Extending a lower bound as orbitals are added: 6 electrons in 5 orbitals of the molecule C[SiH]1CN1 with its C1–Si bond stretched to 2.50 Å

The molecule C₂H₇NSi (SMILES C[SiH]1CN1, with its heavy atoms numbered from the left), with its C1–Si bond stretched from 1.89 to 2.50 Å. Bond lengths in Å: Si–H8 1.45. We keep 6 electrons in 5 localized RHF/6-31G orbitals, and freeze the other 34. Filled in the mean field: 1 = σ(Si–H8), 2 = sp(N), 3 = σ(C1–Si). Empty: 4 = σ*(C1–Si), 5 = σ*(Si–H8).

Let a_p and b_p remove an up and a down electron from orbital p, and E_pq = a_p†a_q + b_p†b_q. Then H = Σ h_pq E_pq + ½ Σ (pq|rs) (E_pq E_rs − δ_qr E_ps) is defined by these rounded integrals, with h_pq = h_qp and (pq|rs) = (qp|rs) = (rs|pq). Any others are set to zero. That can drop small repulsion integrals, apart from their mean field, which we add to h. With that and the rounding, this H is only a model of the active space. Energies are in millihartree.
h11 = −2080, h22 = −1948, h33 = −1735, h44 = −1455, h55 = −1413, h12 = −21, h13 = −71, h14 = 3, h15 = −38, h23 = 45, h24 = 18, h25 = 17, h34 = 143, h35 = −45, h45 = 67
(11|11) = 570, (11|22) = 221, (11|33) = 244, (11|44) = 257, (11|55) = 509, (22|22) = 694, (22|33) = 179, (22|44) = 217, (22|55) = 245, (33|33) = 458, (33|44) = 420, (33|55) = 257, (44|44) = 417, (44|55) = 269, (55|55) = 493
(13|13) = 9, (14|14) = 15, (15|15) = 124, (23|23) = 3, (24|24) = 16, (25|25) = 10, (34|34) = 120, (35|35) = 16, (45|45) = 16
(11|12) = −10, (11|13) = −2, (11|14) = 25, (11|15) = −76, (11|23) = −5, (11|24) = 6, (11|25) = 19, (11|34) = −60, (11|35) = 42, (11|45) = −22, (22|12) = 8, (22|14) = 10, (22|15) = 23, (22|23) = −14, (22|24) = −70, (22|25) = −57, (22|34) = −38, (22|35) = −3, (22|45) = 24, (33|12) = −2, (33|13) = 11, (33|14) = −31, (33|15) = 36, (33|23) = 9, (33|24) = 27, (33|25) = 6, (33|34) = 43, (33|35) = −15, (33|45) = −8, (44|13) = 7, (44|14) = −24, (44|15) = 37, (44|23) = 6, (44|24) = 22, (44|25) = 3, (44|34) = 43, (44|35) = −13, (44|45) = −4, (55|12) = −8, (55|13) = −3, (55|14) = 20, (55|15) = −75, (55|23) = −6, (55|24) = 5, (55|25) = 17, (55|34) = −61, (55|35) = 32, (55|45) = −14
(12|15) = 9, (12|35) = −2, (12|45) = 3, (13|14) = −9, (13|15) = 19, (13|34) = −14, (13|35) = 4, (13|45) = −4, (14|15) = −18, (14|23) = −2, (14|24) = −3, (14|25) = 2, (14|34) = −4, (14|45) = 7, (15|23) = −3, (15|24) = 3, (15|25) = −7, (15|34) = −12, (15|35) = −11, (15|45) = 12, (23|34) = 14, (23|45) = −3, (24|25) = 10, (24|34) = 7, (24|35) = −2, (24|45) = −2, (25|34) = −3, (34|35) = −10, (34|45) = −8, (35|45) = −12

We have numbered the empty orbitals roughly in order of falling occupation, from a preliminary diagonalization of the whole active space. We begin with orbitals 1 to 4, dropping every term of H that has another, and then bring back orbital 5. H, E₀, the operators and the sums over orbitals always refer to the orbitals kept so far.

E₀ is the lowest energy of this finite-basis H for 6 electrons with total spin 0. ⟨H⟩ is linear in the moments γ_pq = ⟨E_pq⟩ and Γ(pq|rs) = ⟨E_pq E_rs⟩ − δ_qr γ_ps, the spin-free one- and two-electron reduced density matrices (RDMs). As H is real, we can take the state to be real, with γ_pq = γ_qp and Γ(pq|rs) = Γ(rs|pq) = Γ(qp|sr). Minimizing ⟨H⟩ over all values of the moments that meet a chosen set of necessary conditions is a semidefinite program, and gives a lower bound (the variational 2-RDM method, or bootstrap).

Our operators are the excitations E_pq, the triplet excitations M_pq = √6 b_p†a_q, the singlet pairs S_pq = b_q a_p + b_p a_q, the triplet pairs T_pq = √6 a_q a_p, the hole pairs S† and T†, and c_p = √2 a_p and c†. The square roots only clear fractions. Averaging a state over all directions of its spin leaves γ and Γ unchanged, so we always do so, for trial states too. Then γ and Γ determine the averages of our operators' products. Normal ordering gives
⟨E_pq†E_rs⟩ = δ_pr γ_qs + Γ(qp|rs)
⟨M_pq†M_rs⟩ = 3δ_pr γ_qs − Γ(qp|rs) − 2Γ(qs|rp)
⟨S_pq†S_rs⟩ = Γ(pr|qs) + Γ(ps|qr)
⟨T_pq†T_rs⟩ = Γ(pr|qs) − Γ(ps|qr)
For holes, add 2δ_pq w_rs + 2δ_rs w_pq − δ_ps w_rq − δ_rq w_ps to each Γ(pq|rs), where w = δ − γ.

The N-representability conditions that we impose are:
- Sum rules, two for the number of electrons and one for the total spin: Σ γ_pp = 6, Σ_r Γ(pq|rr) = 5γ_pq and Σ_r Γ(pr|rq) = −γ_pq.
- Box bounds: 0 ≤ γ_pp ≤ 2, 0 ≤ Γ(pp|qq) ≤ 4, and any other γ is within ±1 and Γ within ±2.
- ⟨A†A⟩ ≥ 0 for each single operator A above.
- The square O†O has ⟨O†O⟩ ≥ 0 for every real combination O of the operators in a chosen basis, so that their moment matrix ⟨A†B⟩ is positive semidefinite. It has a block for each type of operator, and the constant 1 counts as type E. Complete blocks give the P (S, T), Q (S†, T†) and G (E, M) conditions. With only two holes, as at the start, Q alone would already be exact.

This H is small enough to diagonalize, so we do that first. To make a trial state, we take the main kets of the exact lowest state, and optimize and round their amplitudes. This trial state, which we don't normalize, gives an upper bound. In its kets, pq creates the singlet pair a_p†b_q† + a_q†b_p†, and pp creates a_p†b_p†.
ψ = 200|11 22 33⟩ − 35|11 22 44⟩ + 3|11 23 44⟩ − 3|13 22 44⟩ − 2|11 33 44⟩ − 2|22 33 44⟩
Its energy is U ≈ −7273.487, and its correlation energy, counted from its first ket, is 21. The orbitals hold 2.00, 2.00, 1.94 and 0.06 electrons. By the gap we mean U minus the lower bound, and by a gain or loss a rise or fall of the lower bound. We also solve with complete blocks beforehand, and use that bound and E₀ to judge our progress and decide when to stop.

We start with these operators in the basis:
Complete blocks: S, T
The bound is then −7631.

At each step we look for single operators or small groups that would rule out the current minimizer, and shortlist them, mainly by cheap estimates that use ψ. We try each candidate by solving again, and keep the one that raises the bound most per operator. Those that we show or work through are picked afterwards: the winner, and a sample that favours large gains and violations. Choices are made before rounding, and ties or very near ties are broken arbitrarily. Gains, losses and computed bounds follow from the rounded gaps, so a very small gain or loss shows as zero. Moments, matrix entries, weights and other diagnostics are each rounded from unrounded values, so they can disagree in the last digits, or show as zero when small. Numbers are computed in floating point unless they are called proved. Proved bounds are rounded outwards, and the windows between them come from the printed numbers, as do percentages. By the minimizer we mean the optimal moments, taken near their analytic centre if they aren't unique.

In tables, O combines the new operators, and perhaps some already in the basis, so that its square has a negative average at the minimizer.

Steps 1 and 2, showing only what we keep:
step | gap | add | O | ⟨O†O⟩ | in ψ | gain
1 | 358 | T12†, T23† | T12† + T23† | −3.4 | 0 | 54
2 | 304 | T24† | T12† − T24† | −2.5 | 0 | 25

The dual solution is a certificate: it writes ⟨H⟩ as the bound plus nonnegative terms, such as weighted squares. A term's slack is its value in ψ, so the slacks add up to the gap and show where the bound, or ψ, falls short. In a tight certificate, an operator's square can therefore have a large weight only if the operator nearly annihilates ψ. A certificate's split into squares isn't unique, so squares that we quote in different places can come from different splits.

Step 3. The gap is 278.5. We try 22 candidates, and show 11.
(a) The minimizer has Γ(12|13) = 1.16 (0.00 in ψ; coefficient 0 in ⟨H⟩), γ11 = 2, γ22 = 1.80, Γ(11|22) = 3.59, Γ(11|33) = 3.85, Γ(12|21) = −1.80 and Γ(13|31) = −1.92. For O = M12 + M31,
⟨O†O⟩ = [3γ22 − 2Γ(11|22) − Γ(12|21)] + [3γ11 − 2Γ(11|33) − Γ(13|31)] − 6Γ(12|13) = 0.02 + 0.22 − 6.96 = −6.72, against 0.18 in ψ.
Adding M12 and M31 gains 14.6.
(b) The minimizer has Γ(13|13) = −1.81 (0.00 in ψ; coefficient 9 in ⟨H⟩). For A = M13 and B = M31,
⟨A†A⟩ = 3γ33 − 2Γ(11|33) − Γ(13|31) = 0
⟨A†B⟩ = −3Γ(13|13) = 5.43, ⟨B†B⟩ = 3γ11 − 2Γ(11|33) − Γ(13|31) = 0.23
So O = A − B has ⟨O†O⟩ = −11, against 0.2 in ψ.
Adding M13 and M31 gains 22.8.
(c) The minimizer has γ12 = 0.70 (0.00 in ψ; coefficient −42 in ⟨H⟩) and γ44 = 0.28 (0.06 in ψ). For A = T14† and B = T24†,
⟨A†A⟩ = 6 − 3γ11 − 3γ44 + Γ(11|44) − Γ(14|41) = 0
⟨A†B⟩ = −3γ12 + Γ(12|44) − Γ(14|42) = −1.90, ⟨B†B⟩ = 6 − 3γ22 − 3γ44 + Γ(22|44) − Γ(24|42) = 0
So O = A + B has ⟨O†O⟩ = −3.8, against 0 in ψ.
Adding T14† gains 25.5.
Gains from other candidates: E13, E21 and E23 → 29.2; E13, E23 and E31 → 41.3; E13 and E31 → 22.8; M11 and M21 → 34.3; S11† and S33† → 22.9; S12† and S14† → 34.8; T13† → 23.7; T34† → 5.3.
We keep T14†, which puts a triplet pair into σ(Si–H8) and σ*(C1–Si). Since T14† puts an electron into the nearly full σ(Si–H8), it nearly annihilates ψ, and its square averages to about 0 there. The new certificate has T14† in the square of T14† + 0.011 T24† + …, with weight 551, and its cross terms with T14† supply −38 of the coefficient −42 of γ12 in ⟨H⟩.

Step 4. The gap is 253.0. We try 22 candidates, and show 7.
Terms with most slack, taking at most one from each block: the square of S34 + 0.6 S23 + 0.53 S33 + 0.45 S44 + … with weight 42 has 76.
(a) The minimizer has Γ(22|24) = 0.50 (0.00 in ψ; coefficient −140 in ⟨H⟩), Γ(22|22) = 1.53 (2.00 in ψ), γ22 = 1.76, γ24 = −0.08, γ44 = 0.36, Γ(22|44) = 0.36 and Γ(24|42) = −0.01. For O = S22† − 0.9 S24†,
⟨O†O⟩ = [4 − 4γ22 + 2Γ(22|22)] + 0.81[2 − γ22 − γ44 + Γ(22|44) + Γ(24|42)] − 1.8[2Γ(22|24) − 2γ24] = 0.02 + 0.19 − 2.09 = −1.88, against less than 0.01 in ψ.
Adding S22† and S24† gains 43.7.
(b) The minimizer has Γ(13|13) = −1.80 (0.00 in ψ; coefficient 9 in ⟨H⟩), γ11 = 2, γ33 = 1.88 and Γ(13|31) = −1.88. For O = E13 + E31,
⟨O†O⟩ = [γ33 + Γ(13|31)] + [γ11 + Γ(13|31)] + 2Γ(13|13) = 0.00 + 0.12 − 3.60 = −3.48, against 0.07 in ψ.
Adding E13 and E31 gains 16.2.
Gains from other candidates: M11 and M21 → 23.9; M11 and M24 → 26.3; M13, M21 and M31 → 22.1; S11† and S12† → 23.4; T34† → 7.7.
We keep S22† and S24†. Since S22† puts an electron into the nearly full sp(N), it nearly annihilates ψ, and its square averages to only 0.0004 there. The new certificate has S22† in the square of S22† − 0.25 S24†, with weight 166.

Steps 5 to 11, showing only what we keep:
step | gap | add | O | ⟨O†O⟩ | in ψ | gain
5 | 209.3 | S12† | S12† + S22† | −5.2 | <0.01 | 35.4
6 | 173.9 | S23† | S22† − S23† | −4.0 | <0.01 | 25.8
7 | 148.1 | S34† | S34† − 0.9 S24† | −1.0 | 0 | 26.5
8 | 121.6 | S13†, S33† | S13† + S33† | −3.4 | 0.10 | 91.6
9 | 30.0 | S14† | S13† − S14† | −0.54 | 0.001 | 12.5
10 | 17.52 | S11† | S11† + S33† | −7.6 | 0.13 | 13.02
11 | 4.50 | T13† | T13† + T24† | −2.0 | 0 | 2.19

With 14 operators added, the gap is 2.310. We stop here to keep the program small. We try removing each operator in turn, and drop S14 and S24, which add little. The gap is then 2.342.

The sum-of-squares certificate for the conditions that we chose, rounded to rational numbers and verified in exact arithmetic, proves E₀ ≥ −7275.830.

With the trial state, we have proved −7275.830 ≤ E₀ ≤ −7273.487, a window of 2.343, or 11% of ψ's correlation energy. Our earlier diagonalization gave E₀ ≈ −7273.539, so the lower bound is off by 2.291 and the upper by 0.052.

Now bring back orbital 5, σ*(Si–H8). That can lower E₀, so the last lower bound need not hold.

As before, we first diagonalize H, solve with complete blocks, and make a trial state:
ψ = 200|11 22 33⟩ − 35|11 22 44⟩ − 19|22 33 55⟩ + 4|11 22 45⟩ + 4|22 33 45⟩ + 3|11 23 44⟩ − 3|13 22 44⟩ − 3|13 22 55⟩ + 3|22 44 55⟩ − 2|11 22 55⟩ − 2|11 33 44⟩ − 2|22 33 44⟩ − |11 23 45⟩ − |11 33 45⟩ − |12 33 55⟩ − |14 22 35⟩ + |22 35 44⟩
Its energy is U ≈ −7287.472, and its correlation energy, counted from its first ket, is 35. The orbitals hold 1.98, 2.00, 1.94, 0.06 and 0.02 electrons.

With the basis that we have, the bound is −11253.

No operator in the basis acts on the new orbital yet. So for as long as box bounds account for over 30% of the gap, we try whole classes of operators that do, and keep the class that gains most per operator if it closes at least a fifth of the gap. The gap is 3966.
Slack in each block or other part of the certificate, leaving out any that rounds to zero: box bounds 3849, single operators 3, S 94, S† 16, T 4.
Terms with most slack: 167(2 − Γ(11|15)) has 334; 165(2 − Γ(15|55)) has 330.
The off-diagonal moments that lower the minimizer's energy most, relative to ψ, are Γ(11|15) = 2 (0.00 in ψ; coefficient −152 in ⟨H⟩), Γ(15|55) = 2 (0.00 in ψ; coefficient −150 in ⟨H⟩), Γ(22|25) = 2 (0.00 in ψ; coefficient −114 in ⟨H⟩) and Γ(15|15) = −2 (−0.19 in ψ; coefficient 124 in ⟨H⟩).
add | gain
E15, E25, E35, E45 | 198
E15, E25, E35, E45, E51, E52, E53, E54, E55 | 1224
E51, E52, E53, E54 | 106
M15, M25, M35, M45 | 374
M15, M25, M35, M45, M51, M52, M53, M54, M55 | 1555
M51, M52, M53, M54 | 174
S15, S25, S35, S45, S55 | 2760
S15†, S25†, S35†, S45†, S55† | 3170
T15, T25, T35, T45 | 286
T15†, T25†, T35†, T45† | 211
We keep S15†, S25†, S35†, S45† and S55†.

The gap is 796.
Slack by part: box bounds 614, single operators 4, S 60, S† 98, T 19, T† 1.
Terms with most slack: 52(2 − Γ(13|51)) has 104; 38(2 + Γ(14|55)) has 76; 36(2 + Γ(22|45)) has 71.
Off the diagonal, the energy is lowered most by Γ(15|33) = −2 (0.00 in ψ; coefficient 72 in ⟨H⟩), Γ(11|35) = −1.70 (0.00 in ψ; coefficient 84 in ⟨H⟩), γ45 = −1 (−0.01 in ψ; coefficient 134 in ⟨H⟩) and Γ(11|34) = 0.91 (0.00 in ψ; coefficient −120 in ⟨H⟩).
add | gain
E15, E25, E35, E45 | 90
E15, E25, E35, E45, E51, E52, E53, E54, E55 | 236
E51, E52, E53, E54 | 1
M15, M25, M35, M45 | 162
M15, M25, M35, M45, M51, M52, M53, M54, M55 | 316
M51, M52, M53, M54 | 0
S15, S25, S35, S45, S55 | 355
T15, T25, T35, T45 | 520
T15†, T25†, T35†, T45† | 308
We keep T15, T25, T35 and T45.

The gap is 275.5.
Slack by part: box bounds 100, single operators 1, S 42, S† 99, T 33, T† 1.
Terms with most slack: the square of S14† + 0.84 S45† + 0.84 S15† − 0.56 S34† + … with weight 44 has 64; the square of S34 − 0.72 S44 − 0.65 S33 + 0.35 S13 + … with weight 30 has 39; 16(2 + Γ(45|45)) has 32.
Off the diagonal, the energy is lowered most by Γ(11|34) = 0.95 (0.00 in ψ; coefficient −120 in ⟨H⟩), Γ(22|34) = 0.99 (0.00 in ψ; coefficient −76 in ⟨H⟩) and Γ(15|55) = 0.35 (0.00 in ψ; coefficient −150 in ⟨H⟩).
add | gain
E15, E25, E35, E45 | 36.0
E15, E25, E35, E45, E51, E52, E53, E54, E55 | 147.4
E51, E52, E53, E54 | 14.7
M15, M25, M35, M45 | 50.2
M15, M25, M35, M45, M51, M52, M53, M54, M55 | 148.5
M51, M52, M53, M54 | 0.0
S15, S25, S35, S45, S55 | 240.2
T15†, T25†, T35†, T45† | 8.6
We keep S15, S25, S35, S45 and S55.

Step 1. The gap is 35.3. We try 22 candidates, and show 7.
Terms with most slack: the square of T15 + 0.72 T45 + 0.72 T25 − 0.49 T35 + … with weight 21 has 11; the square of S33† + 0.84 S34† + 0.61 S13† − 0.38 S14† + … with weight 29 has 3.6.
(a) The minimizer has Γ(13|51) = 0.22 (0.00 in ψ; coefficient 38 in ⟨H⟩), γ33 = 1.91, γ35 = 0.06, γ55 = 0.07, Γ(13|31) = −1.85 and Γ(15|51) = −0.01. For O = E13 − E15,
⟨O†O⟩ = [γ33 + Γ(13|31)] + [γ55 + Γ(15|51)] − 2[γ35 + Γ(13|51)] = 0.06 + 0.06 − 0.56 = −0.44, against 0.040 in ψ.
Adding E13 and E15 gains 4.0.
(b) The minimizer has Γ(33|33) = 1.82 (1.94 in ψ), Γ(34|34) = −0.45 (−0.34 in ψ; coefficient 120 in ⟨H⟩), γ33 = 1.906, γ44 = 0.12 and Γ(44|44) = 0.12. For O = S33† + 0.2 S44†,
⟨O†O⟩ = [4 − 4γ33 + 2Γ(33|33)] + 0.04[4 − 4γ44 + 2Γ(44|44)] + 0.8Γ(34|34) = 0.016 + 0.150 − 0.360 = −0.194, against 0.006 in ψ.
Adding S44† gains 9.1.
Gains from other candidates: E23 and E25 → 4.3; S14 → 2.3; T15† → 8.9; T25† → 7.7; T45† → 0.8.
We keep S44†, which puts a singlet pair into σ*(C1–Si). To see why S33† and S44† go together, note that S33†|11 22 44⟩ = S44†|11 22 33⟩. These kets have amplitudes −35 and 200 in ψ, so they cancel in S33† + 0.17 S44†. Its square averages to 0.0036 in ψ, against 0.12 for S33† alone. The new certificate has S44† in the square of S33† + 0.36 S34† + 0.19 S44† + 0.18 S22† + …, with weight 72, and its cross terms with S44† supply 55 of the coefficient 120 of Γ(34|34) in ⟨H⟩.

Step 2. The gap is 26.17. We try 22 candidates, and show 9.
Slack by part: single operators 0.3, S 2.0, S† 5.9, T 18.0.
(a) The minimizer has Γ(22|35) = 0.39 (0.00 in ψ; coefficient −6 in ⟨H⟩) and Γ(23|52) = −0.32 (0.00 in ψ; coefficient 0 in ⟨H⟩). For A = T23† and B = T25†,
⟨A†A⟩ = 6 − 3γ22 − 3γ33 + Γ(22|33) − Γ(23|32) = 0.01
⟨A†B⟩ = −3γ35 + Γ(22|35) − Γ(23|52) = 0.52, ⟨B†B⟩ = 6 − 3γ22 − 3γ55 + Γ(22|55) − Γ(25|52) = 0
So O = A − B has ⟨O†O⟩ = −1.0, against less than 0.01 in ψ.
Adding T25† gains 12.30.
(b) The minimizer has Γ(14|23) = 0.04 (0.00 in ψ; coefficient −4 in ⟨H⟩) and Γ(13|24) = −0.04 (0.00 in ψ; coefficient 0 in ⟨H⟩). For A = T12† and B = T34†,
⟨A†A⟩ = 6 − 3γ11 − 3γ22 + Γ(11|22) − Γ(12|21) = 0.01
⟨A†B⟩ = Γ(13|24) − Γ(14|23) = −0.08, ⟨B†B⟩ = 6 − 3γ33 − 3γ44 + Γ(33|44) − Γ(34|43) = 0.01
So O = A + B has ⟨O†O⟩ = −0.14, against 0.004 in ψ.
Adding T34† gains 0.37.
Gains from other candidates: E13 and E15 → 6.00; E15 and E43 → 1.36; E23 and E25 → 6.61; M23 and M25 → 6.27; S14 → 1.26; S24 → 0.15; T15† → 9.06.
We keep T25†, which puts a triplet pair into sp(N) and σ*(Si–H8).

Step 3. The gap is 13.87. We try 22 candidates, and show 11.
Terms with most slack: the square of T45 + 0.16 T34 − 0.14 T35 + 0.12 T13 + … with weight 47 has 4.1; the square of S14† + 0.79 S11† − 0.49 S13† − 0.44 S15† + … with weight 51 has 2.3.
(a) The minimizer has Γ(15|34) = 0.40 (0.01 in ψ; coefficient −24 in ⟨H⟩), γ33 = 1.93, γ44 = 0.08, γ55 = 0.04, Γ(15|43) = 0.03, Γ(15|51) = 0.00, Γ(34|34) = −0.36 and Γ(34|43) = 0.00. For O = E15 − 0.8 E34 − 0.3 E43,
⟨O†O⟩ = [γ55 + Γ(15|51)] + 0.64[γ44 + Γ(34|43)] + 0.09[γ33 + Γ(34|43)] − 1.6Γ(15|43) − 0.6Γ(15|34) + 0.48Γ(34|34) = 0.04 + 0.05 + 0.17 − 0.05 − 0.24 − 0.17 = −0.20, against 0.066 in ψ.
Adding E15, E34 and E43 gains 4.44.
(b) The minimizer has Γ(15|34) = 0.40 (0.01 in ψ; coefficient −24 in ⟨H⟩). For A = E15, B = E34, C = E43 and D = E51,
⟨A†A⟩ = γ55 + Γ(15|51) = 0.03
⟨A†B⟩ = Γ(15|43) = 0.03, ⟨B†B⟩ = γ44 + Γ(34|43) = 0.07
⟨A†C⟩ = Γ(15|34) = 0.40, ⟨B†C⟩ = Γ(34|34) = −0.36, ⟨C†C⟩ = γ33 + Γ(34|43) = 1.92
⟨A†D⟩ = Γ(15|15) = −0.24, ⟨B†D⟩ = Γ(15|34) = 0.40, ⟨C†D⟩ = Γ(15|43) = 0.03, ⟨D†D⟩ = γ11 + Γ(15|51) = 1.96
So O = A − B − 0.4C + 0.3D has ⟨O†O⟩ = −0.48, against 0.17 in ψ.
Adding E15, E34, E43 and E51 gains 6.21.
Gains from other candidates: E15 and E43 → 1.39; M15 and M54 → 0.15; M24, M44, M45 and M55 → 0.70; M25 and M33 → 0.35; M44, M45 and M55 → 0.63; S14 → 1.33; T15† → 0.76; T35† → 0.80; T45† → 0.24.
We keep E15, E34, E43 and E51. Note that E15|22 33 55⟩ = E51|11 22 33⟩. These kets have amplitudes −19 and 200 in ψ, so they cancel in E15 + 0.095 E51. Its square averages to 0.0014 in ψ, against 0.019 for E15 alone. The new certificate has E51 in the square of E15 − 0.54 E34 − 0.14 E43 + 0.13 E51, with weight 53, and its cross terms with E51 supply −7.3 of the coefficient −24 of Γ(15|34) in ⟨H⟩.

Step 4. The gap is 7.66. We try 34 candidates, and show 8.
Terms with most slack: the square of T35 + 0.79 T34 − 0.32 T14 − 0.11 T45 + … with weight 22 has 2.2; the square of S14† + 0.66 S11† − 0.44 S13† + 0.31 S22† + … with weight 45 has 1.9; the square of S55 − 0.83 S15 + 0.7 S44 − 0.59 S45 + … with weight 40 has 0.5.
(a) The minimizer has Γ(15|23) = 0.25 (0.00 in ψ; coefficient −6 in ⟨H⟩). For A = M25, B = M31 and C = M11,
⟨A†A⟩ = 3γ55 − 2Γ(22|55) − Γ(25|52) = 0.01
⟨A†B⟩ = −Γ(13|25) − 2Γ(15|23) = −0.26, ⟨B†B⟩ = 3γ11 − 2Γ(11|33) − Γ(13|31) = 0.19
⟨A†C⟩ = −Γ(11|25) − 2Γ(12|51) = −0.11, ⟨B†C⟩ = −3Γ(11|13) = −0.02, ⟨C†C⟩ = 3γ11 − 3Γ(11|11) = 0
So O = A + 0.7B + 0.6C has ⟨O†O⟩ = −0.41, against 0.077 in ψ.
Adding M11, M25 and M31 gains 1.32.
(b) The minimizer has Γ(15|45) = −0.112 (0.00 in ψ; coefficient 24 in ⟨H⟩), γ44 = 0.07, γ55 = 0.03, Γ(15|51) = 0.00 and Γ(45|54) = −0.01. For O = E15 + 0.8 E54,
⟨O†O⟩ = [γ55 + Γ(15|51)] + 0.64[γ44 + Γ(45|54)] + 1.6Γ(15|45) = 0.030 + 0.038 − 0.179 = −0.111, against 0.060 in ψ.
Adding E54 gains 0.74.
(c) The minimizer has Γ(15|23) = 0.25 (0.00 in ψ; coefficient −6 in ⟨H⟩) and Γ(13|25) = −0.24 (0.00 in ψ; coefficient 0 in ⟨H⟩). For A = T12† and B = T35†,
⟨A†A⟩ = 6 − 3γ11 − 3γ22 + Γ(11|22) − Γ(12|21) = 0.01
⟨A†B⟩ = Γ(13|25) − Γ(15|23) = −0.50, ⟨B†B⟩ = 6 − 3γ33 − 3γ55 + Γ(33|55) − Γ(35|53) = 0.19
So O = A + 0.8B has ⟨O†O⟩ = −0.67, against 0.12 in ψ.
Adding T35† gains 1.42.
Gains from other candidates: E21 → 0.45; M25, M31 and M33 → 1.14; S14 → 0.88; T15† → 1.15; T34† → 0.37.
We keep T35†, which puts a triplet pair into σ(C1–Si) and σ*(Si–H8). The new certificate has T35† in the square of T25† − T23† + 0.7 T24† − 0.48 T12† − 0.08 T35† + …, with weight 26, and its cross terms with T35† supply −1.9 of the coefficient −6 of Γ(15|23) in ⟨H⟩.

Step 5. The gap is 6.24. We try 32 candidates, and show 9.
Off the diagonal, the energy is lowered most by Γ(15|45) = −0.11 (0.00 in ψ; coefficient 24 in ⟨H⟩), Γ(15|15) = −0.203 (−0.187 in ψ; coefficient 124 in ⟨H⟩) and Γ(22|24) = 0.014 (0.000 in ψ; coefficient −140 in ⟨H⟩).
add | O | ⟨O†O⟩ | in ψ | gain
E35 | E35 + 0.8 E34 + 0.1 E43 | −0.011 | 0.0021 | 0.28
E42 | E15 + 0.3 E34 + 0.1 E42 + 0.1 E51 | −0.010 | 0.024 | 0.19
E52 | E34 + 0.4 E15 + 0.17 E43 − 0.06 E52 | −0.0077 | 0.011 | 0.08
E54 | E15 + 0.8 E54 | −0.10 | 0.060 | 0.78
M15, M51, M54 | M15 − 0.8 M54 − 0.1 M51 | −0.39 | 0.12 | 0.74
S14 | S14 + S55 | −0.31 | 0.10 | 1.00
T15† | T15† − T23† | −0.16 | 0.004 | 1.41
T34† | T12† + T34† | −0.30 | 0.004 | 1.42
T45† | T12† − T13† − 0.07 T45† | −0.017 | 0.026 | 0.15
We keep T34†, which puts a triplet pair into σ(C1–Si) and σ*(C1–Si).

Steps 6 to 11, showing only what we keep:
step | gap | add | O | ⟨O†O⟩ | in ψ | gain
6 | 4.82 | S14 | S14 + S55 | −0.36 | 0.10 | 1.26
7 | 3.56 | T15† | T15† − T23† | −0.16 | 0.004 | 0.70
8 | 2.861 | T45† | T23† − 0.9 T12† + 0.05 T45† | −0.015 | 0.014 | 0.246
9 | 2.615 | E41 | E15 + 0.1 E34 + 0.1 E51 − 0.03 E41 | −0.0016 | 0.0012 | 0.250
10 | 2.365 | E14 | E14 + 0.9 E34 + 0.16 E43 | −0.0083 | 0.0027 | 0.204
11 | 2.161 | E53 | E34 + 0.2 E15 + 0.18 E43 − 0.03 E41 − 0.03 E53 | −0.0016 | 0.0014 | 0.203

With 28 operators added, the gap is 1.958. We stop here to keep the program small. We try removing each operator in turn, and drop 10 that add little. We keep these, with a gap of 1.958:
Complete blocks: S†, T†
Block E: E14, E15, E34, E41, E43, E51, E53
Block S: all but S24

The sum-of-squares certificate for the conditions that we chose, rounded to rational numbers and verified in exact arithmetic, proves E₀ ≥ −7289.431. These are some of its main squares:
weight | operator | slack
214 | E15 − 0.1 E34 + 0.1 E51 − 0.04 E43 + … | 0.10
117 | E34 + 0.2 E14 + 0.18 E43 + … | 0.11
110 | S55 − 0.45 S15 + 0.11 S35 − 0.11 S45 + … | 0.17
98 | S11† − 0.51 S15† + 0.2 S14† − 0.12 S13† + … | 0.07
50 | S44 + 0.81 S34 + 0.18 S33 − 0.13 S45 + … | 0.11
Note that E34|11 22 44⟩ = E43|11 22 33⟩. These kets have amplitudes −35 and 200 in ψ, so they cancel in E34 + 0.17 E43. Its square averages to 0.0019 in ψ, against 0.061 for E34 alone.

With the trial state, we have proved −7289.431 ≤ E₀ ≤ −7287.472, a window of 1.959, or 5.6% of ψ's correlation energy. Our earlier diagonalization gave E₀ ≈ −7287.853, so the lower bound is off by 1.578 and the upper by 0.381.

Here is a summary, with the gaps that complete blocks would leave, alone and with the T1 and T2 conditions (⟨O†O + OO†⟩ ≥ 0 for every cubic O):
orbitals | operators kept | gap | with P, Q and G | with T1 and T2 too
4 | 28 | 2.342 | 0.051 | 0.051
5 | 46 | 1.958 | 0.773 | 0.381